Anticommutation bounds for the XY model in a field on a pair of butterflies sharing a body site

With Pauli matrices X, Y, Z on 7 sites, H is the sum of
2XᵢXⱼ − YᵢYⱼ on i–j = 1–2, 1–4, 1–5, 2–3, 2–4, 2–5, 2–6, 2–7, 3–6, 3–7
−Zᵢ on every site
Bound its lowest eigenvalue E₀.

Bounds, including those on the stars' eigenvalues, are rounded outwards (lower ones down, upper ones up). Percentages come from the printed bounds.

The 27 terms alone give E₀ ≥ −10×2 − 17×1 = −37. If strings P anticommute in pairs, (Σ cP)² = Σ c². Split H into such groups, and add up their minima:
  2X₁X₂ − Y₂Y₃ ≥ −√5
  −Y₁Y₂ + 2X₂X₄ ≥ −√5
  2X₁X₄ − Y₂Y₄ − Z₄ ≥ −√6
  −Y₁Y₄ + 2X₁X₅ − Z₁ ≥ −√6
  −Y₁Y₅ + 2X₂X₅ − Z₅ ≥ −√6
  2X₂X₃ − Y₃Y₇ − Z₃ ≥ −√6
  −Y₂Y₅ + 2X₂X₇ − Z₂ ≥ −√6
  2X₂X₆ − Y₃Y₆ ≥ −√5
  −Y₂Y₆ + 2X₃X₆ − Z₆ ≥ −√6
  −Y₂Y₇ + 2X₃X₇ − Z₇ ≥ −√6
So E₀ ≥ −3×√5 − 7×√6 ≥ −23.855.

Halving some terms between two groups does better:
  2X₁X₂ − Y₁Y₅ − Z₁ ≥ −√6
  −Y₁Y₂ + 2X₂X₅ − 0.5Z₂ ≥ −√5.25
  2X₁X₄ − Y₂Y₄ − 0.5Z₄ ≥ −√5.25
  −Y₁Y₄ + 2X₂X₄ − 0.5Z₄ ≥ −√5.25
  2X₁X₅ − Y₂Y₅ − Z₅ ≥ −√6
  2X₂X₃ − Y₂Y₆ − 0.5Z₂ ≥ −√5.25
  −Y₂Y₃ + 2X₃X₆ − Z₃ ≥ −√6
  2X₂X₆ − Y₃Y₆ − Z₆ ≥ −√6
  2X₂X₇ − Y₃Y₇ − 0.5Z₇ ≥ −√5.25
  −Y₂Y₇ + 2X₃X₇ − 0.5Z₇ ≥ −√5.25
So E₀ ≥ −4×√6 − 6×√5.25 ≥ −23.546.

Or split H into stars, each with the field on a site and half of each of its bonds. Their lowest eigenvalues are at least −3.384 for {1,3}, −6.24 for {2} and −2.45 for {4,5,6,7}, so E₀ ≥ −22.808.

From above, take a stabilizer state with X₁X₄ = X₁X₅ = X₂X₄ = X₂X₆ = X₂X₇ = X₃X₆ = −1. Then X₂X₅ = X₁X₄·X₁X₅·X₂X₄ = −1, X₃X₇ = X₂X₆·X₂X₇·X₃X₆ = −1, X₁X₂ = X₁X₄·X₂X₄ = +1 (frustrated) and X₂X₃ = X₂X₆·X₃X₆ = +1 (frustrated). The other 17 terms average 0, as each anticommutes with one of these (Y₁Y₂ with X₁X₄, Y₁Y₄ with X₁X₅, Y₁Y₅ with X₁X₄, Y₂Y₃ with X₂X₄, Y₂Y₄ with X₁X₄, Y₂Y₅ with X₁X₅, Y₂Y₆ with X₂X₄, Y₂Y₇ with X₂X₄, …). So E₀ ≤ −8×2 + 2×2 = −12.

Diagonalization certifies −16.48144 ≤ E₀ ≤ −16.48143. Relative to that upper bound, the groups are 43% off, the stars 38% and the stabilizer state 27%. A moment bound minimizes ⟨H⟩ requiring only ⟨O†O⟩ ≥ 0, for O in the span of 1 and:
  the 21 single Paulis (24 moments after symmetry): E₀ ≥ −22.001, 33% off
  the 27 terms, knowing only which anticommute (Lovász): E₀ ≥ −23.431, 42% off
  the terms, with their true products (61 moments): E₀ ≥ −17.412, 5.6% off
  + all strings on a site or bond (144 moments): E₀ ≥ −16.495, 0.082% off
  + products of touching terms (235 moments, 0.5 s): E₀ ≥ −16.48144, <0.001% off
  + products of any two terms (531 moments, 4 s): E₀ ≥ −16.48144, <0.001% off

Uncertified means of each type of term:
term | Lovász | last relaxation | a ground state
XX | −0.854 | −0.384 | −0.384
YY | 0.427 | 0.519 | 0.519
Z | 0.299 | 0.515 | 0.515